Be³⁺ in a harmonic wire, m = 2: a short moment bootstrap, with its complete proof

An electron moves at distance r from a charge 4 fixed at the origin, and at distance ρ from the z axis. A harmonic trap centred on the origin has frequency 0 along z and 8 across. E is the lowest level with angular momentum 2 about the z axis. In atomic units
  H = −∇²/2 + V, with V = 32ρ² − 4/r.
A large variational calculation gives E ≈ 18.3512 (computed), and the continuum for this symmetry starts at 24. The task is to bound E from both sides without a basis set, by a proof that can be checked by hand.

The configurations are 0 ≤ ρ ≤ r. The lowest state is unique and has no nodes beyond those that its symmetry forces, so it is χ times a function of r and ρ, where χ = (x + iy)². As ∇²χ = 0, ∇²(χf) = χΔf, where Δf = ∇²f + 2∇χ·∇f/χ. Then
  |∇r|² = 1, |∇ρ|² = 1, ∇r·∇ρ = ρ/r, Δr = 6/r, Δρ = 5/ρ.

Let ψ be the lowest state, ⟨X⟩ the mean of X with weight |ψ|², and g = ∇ ln(ψ/χ). For any function f, ⟨f(H − E)⟩ = 0, which after integrating by parts reads
  ⟨f|g|²/2 + f(V − E) − Δf/4⟩ = 0.
For any vector field Y, integrating by parts gives
  ⟨Y·g + div Y/2⟩ = 0,
where div includes the weight |χ|², so that div(h∇v) = ∇h·∇v + hΔv. Here Y and ∇f must stay bounded near the charges, have no jumps, and grow at most like a power, so that no boundary term is left. The bootstrap keeps a few of these identities, forgets that they come from a wave function, and allows any probability distribution of the configuration and of g that satisfies them. The bound is the lowest energy of any allowed distribution. An identity that this distribution already satisfies can't improve it alone. One that it violates may not either, if other distributions tie with it. To prove a bound, add the identities with multipliers, so that f and Y become sums, and κ multiplies the virial theorem, ⟨|g|²/2 − V′/2⟩ = 0, where V′ is the derivative of V with respect to a dilation, which multiplies each term by its degree in length. Completing the square in g gives
  ⟨f(V − E) − κV′/2 − Δf/4 + div Y/2 − |Y|²/(2(f + κ))⟩ ≤ 0, provided that f ≥ 0 and f + κ ≥ 0.
So if the function in these brackets is nowhere negative with E₀ in place of E, then (E − E₀)⟨f⟩ ≥ 0, and E ≥ E₀. “Proved” means that this was verified rigorously for all configurations by Bernstein subdivision. Proved bounds are rounded outwards, the window comes from the printed bounds, and its percentage is rounded up. Limits are for ε → 0⁺, and a vanishing probability can still add to a mean that is large there. The distributions are rounded, so they meet even the kept identities only to within about 3% of their terms.

Each round scans a list of 11 simple identities for single additions, taking each f with its matching Y. It also looks for groups, by adding all the identities up to some degree and, if they gain, dropping the least useful in turn. It sets aside additions that gain too little, are numerically doubtful, or would bring more than 6 new identities or 12 in all. Of the rest it keeps the one with the largest estimate of ln(old gap/new gap)/(n + 1), even if another has a better bound. Here n is the number of identities added, and the gap is to the computed E. Any other additions shown are picked afterwards, and only if their bounds are worse and don't nearly tie. The tests on the distributions also come afterwards, and play no part in the choice.

Start with (1) and (2):
  (1) f = 1: ⟨|g|²⟩/2 + 32⟨ρ²⟩ − 4⟨1/r⟩ − E = 0.
  (2) Y = ∇r: ⟨∇r·g⟩ + 3⟨1/r⟩ = 0.
With f = 1 and Y = 1.4∇r, E ≥ −1 is proved.

Round 1. Some of the candidate identities:
  (3) Y = ρ∇ρ: ⟨ρ∇ρ·g⟩ + 3 = 0.
  (4) f = r: ⟨r|g|²⟩/2 − 3⟨1/r⟩/2 − 4 + 32⟨rρ²⟩ − E⟨r⟩ = 0.
  (5) Y = r∇r: ⟨r∇r·g⟩ + 7/2 = 0.
  (6) The virial theorem, from ⟨[H, G]⟩ = 0 for the generator G of dilations: ⟨|g|²⟩/2 − 2⟨1/r⟩ − 32⟨ρ²⟩ = 0.
Adding identities to those kept so far would give (computed):
  (3): E ≥ 17.2
  (4) and (5): no gain (meaning under about 1% of what is left to gain)
  (6): no gain
Keep (3). With f = 1 and Y = 1.7∇r + 6.3ρ∇ρ, E ≥ 17.22 is proved.
The allowed distribution with the lowest energy is about this one (computed), which no wave function has:
  probability 1 at r = 0.57, ρ = 0.57 (perpendicular to the axis), with g = −1.7∇r − 3.59∇ρ

Round 2. Some of the candidate identities, tested on this distribution with E = 17.22:
  (7) f = ρ²: ⟨ρ²|g|²⟩/2 − 3 − 4⟨ρ²/r⟩ + 32⟨ρ⁴⟩ − E⟨ρ²⟩ = 0.
    Here the left side is 4.55 − 3.00 − 2.28 + 3.38 − 5.59 ≈ −2.94.
  (8) Y = ρ²∇r: ⟨ρ²∇r·g⟩ + 4⟨ρ²/r⟩ = 0.
    Here the left side is −1.72 + 2.28 ≈ 0.56.
  (9) f = r²: ⟨r²|g|²⟩/2 − 7/2 − 4⟨r⟩ + 32⟨r²ρ²⟩ − E⟨r²⟩ = 0.
    Here the left side is 4.55 − 3.50 − 2.28 + 3.38 − 5.59 ≈ −3.44.
  (10) Y = r²∇r: ⟨r²∇r·g⟩ + 4⟨r⟩ = 0.
    Here the left side is −1.72 + 2.28 ≈ 0.56.
  (6) as above.
    Here the left side is 14.0 − 3.5 − 10.4 ≈ 0.1.
Adding identities to those kept so far would give (computed):
  (7) and (8): E ≥ 17.90
  (9) and (10): no gain
  (6): no gain
Keep (7) and (8). Leaving one of them out would give, for example (computed):
  (7) alone: no gain
With f = 1 + 0.14ρ² and Y = (1.34 + 2ρ²)∇r + 6.41ρ∇ρ, E ≥ 17.89 is proved.
The allowed distribution with the lowest energy is about this one (computed), which no wave function has:
  probability 0.7 at r = 0.675, ρ = 0.675 (perpendicular to the axis), with g = −2.12∇r − 4.07∇ρ
  probability 0.18 at r = 1/ε, ρ = 0 (far away, along the axis), with g = −1.34∇r
  probability 0.12 at r = 0.2, ρ = 0.2 (perpendicular to the axis), with g = −1.41∇r − 1.27∇ρ

Round 3. Some of the candidate identities, tested on this distribution with E = 17.89:
  (4) as above.
    Here the left side tends to −∞.
  (5) as above.
    Here the left side tends to −∞.
  (6) as above.
    Here the left side is 14.0 − 3.3 − 10.4 ≈ 0.3.
  (9) as above.
    Here the left side tends to −∞.
  (10) as above.
    Here the left side tends to −∞.
  (11) Y = rρ∇ρ: ⟨rρ∇ρ·g⟩ + 3⟨r⟩ + ⟨ρ²/r⟩/2 = 0.
    Here the left side tends to +∞.
Adding identities to those kept so far would give (computed):
  (6): no gain
  (4) and (5): no gain
  (9) and (10): no gain
  (4), (5), (6) and (11): E ≥ 18.32
Keep (4), (5), (6) and (11). Leaving one of them out would give, for example (computed):
  (4), (5) and (6) alone: no gain
  (4), (5) and (11) alone: E ≥ 18.26
With none left out, the optimum is near f = 1 + 1.59r, Y = (2.26 + 5.37r − 0.0379ρ²)∇r + (2.49ρ + 12.8rρ)∇ρ and κ = 0.147. To more digits, its bound is 18.321.
One more round was tried, but did not end in a better proved bound. The best bound proved along the way, by Bernstein subdivision, is E ≥ 18.32, with f = 1 + 1.6r, Y = (2.266 + 5.39r − 0.04ρ²)∇r + (2.48ρ + 12.8rρ)∇ρ and κ = 0.15.

No short proof is found for E₀ = 18.32 or 18.31, so settle for E₀ = 18.3. Try larger and larger scales for the multipliers, rounding them to whole numbers one at a time and optimizing the rest again. The shortest proof found has f = 30 + 47r, Y = (68 + 158r)∇r + (76ρ + 376rρ)∇ρ and κ = 4. Then
  Δf = 282/r
  div Y = 408/r + 1562 + 2256r + 376ρ²/r
  |Y|² = (68 + 158r)² + (76ρ + 376rρ)² + 2ρ(68 + 158r)(76ρ + 376rρ)/r
  U = f(V − E₀) − κV′/2 − Δf/4 + div Y/2 = 5.5/r + 44 + 267.9r + 188ρ²/r + 832ρ² + 1504rρ²
No term of f or of f + κ is negative, so it remains to show that 2(f + κ)U ≥ |Y|². Multiply by D = 5r, which is positive:
  2DU = 55 + 440r + 2679r² + 1880ρ² + 8320rρ² + 15040r²ρ²
  D|Y|² = 23120r + 107440r² + 51680ρ² + 124820r³ + 404640rρ² + 879840r²ρ² + 706880r³ρ²
  N = D(2(f + κ)U − |Y|²) = 1870 − 5575r + 4326r² + 12240ρ² + 1093r³ − 33400rρ² + 22560r²ρ²
Put ρ = rv, with r ≥ 0 and 0 ≤ v ≤ 1. Then
  N = 1870 − 5575r + 4326r² + 1093r³ + 12240r²v² − 33400r³v² + 22560r⁴v²
Rounding each coefficient down gives N ≥ 10Q, where
  Q = 187 − 558r + 432r² + 109r³ + 1220r²v² − 3340r³v² + 2250r⁴v²
    Its terms come closest to cancelling near r = 0.72, v² = 1, so try simple squares, including some that are small there, and choose among them by linear programming:
    = 45r²v²(5 − 7r)² + 43(2 − 3r)² + 7v²(1 − 3r + 2r²)² + 3(1 − v²)(5 − 7r)²/5 + 106r³(1 − v²) + 78r²/5 + 8v² + 3r³ + 167r²v²/5 + 17r⁴v²
In the final forms, every term is a product of squares and of factors that are nonnegative in the allowed ranges, so N ≥ 0 everywhere, and E ≥ 18.3.

For an upper bound, try ψ = χP exp(−S), with S = αr and P a polynomial. With the parameters optimized (computed), a constant polynomial gives 20.4565. Add up to three more terms, one at a time, for as long as each closes at least 5% of the gap to the computed E and leaves the working short.
For the first of them, eight candidates are tried. The best, and a few of those that do clearly worse, would give:
  r: 19.4191
  r²: 19.2504
  ρ²: 19.5788
  r³: 19.1620
  ρ⁴: 19.9364
Keep r³.
The other seven are tried for the next term, and are listed in the same way:
  ρ⁴: 18.6457
  r²: 19.1477
  ρ²: 19.0827
Keep ρ⁴.
The other six are tried for the next term. The best, r, would give 18.6372, which gains too little, so it is not kept.

Take S = 9r and P = 1 + 64r³ − 46ρ⁴. By the variational principle E ≤ ⟨WP² + |∇P|²/2⟩/⟨P²⟩, where ⟨X⟩ is now the mean of X with weight |χ|² exp(−2S). Here
  W = V + ΔS/2 − |∇S|²/2 = 23/r − 81/2 + 32ρ²
  P² = 1 + 128r³ − 92ρ⁴ + 4096r⁶ − 5888r³ρ⁴ + 2116ρ⁸
  |∇P|²/2 = 18432r⁴ − 35328rρ⁴ + 16928ρ⁶
Averaged over directions with weight |χ|², ρ² → 6r²/7, ρ⁴ → 16r⁴/21, ρ⁶ → 160r⁶/231, ρ⁸ → 640r⁸/1001 and ρ¹⁰ → 256r¹⁰/429. The radial integral has the weight r⁶, with r from 0 to ∞. Every integrand is then a polynomial times an exponential, and ∫rⁿ exp(−kr) = n!/kⁿ⁺¹.
With the exact means, ⟨P²⟩ ≈ 40.30534 and ⟨WP² + |∇P|²/2⟩ ≈ 752.3335, which proves E ≤ 18.6659.

Together, 18.3 ≤ E ≤ 18.6659, a window of 0.3659. The continuum for this symmetry starts at 24, so the state is bound, and the window is at most 6.9% of its binding energy.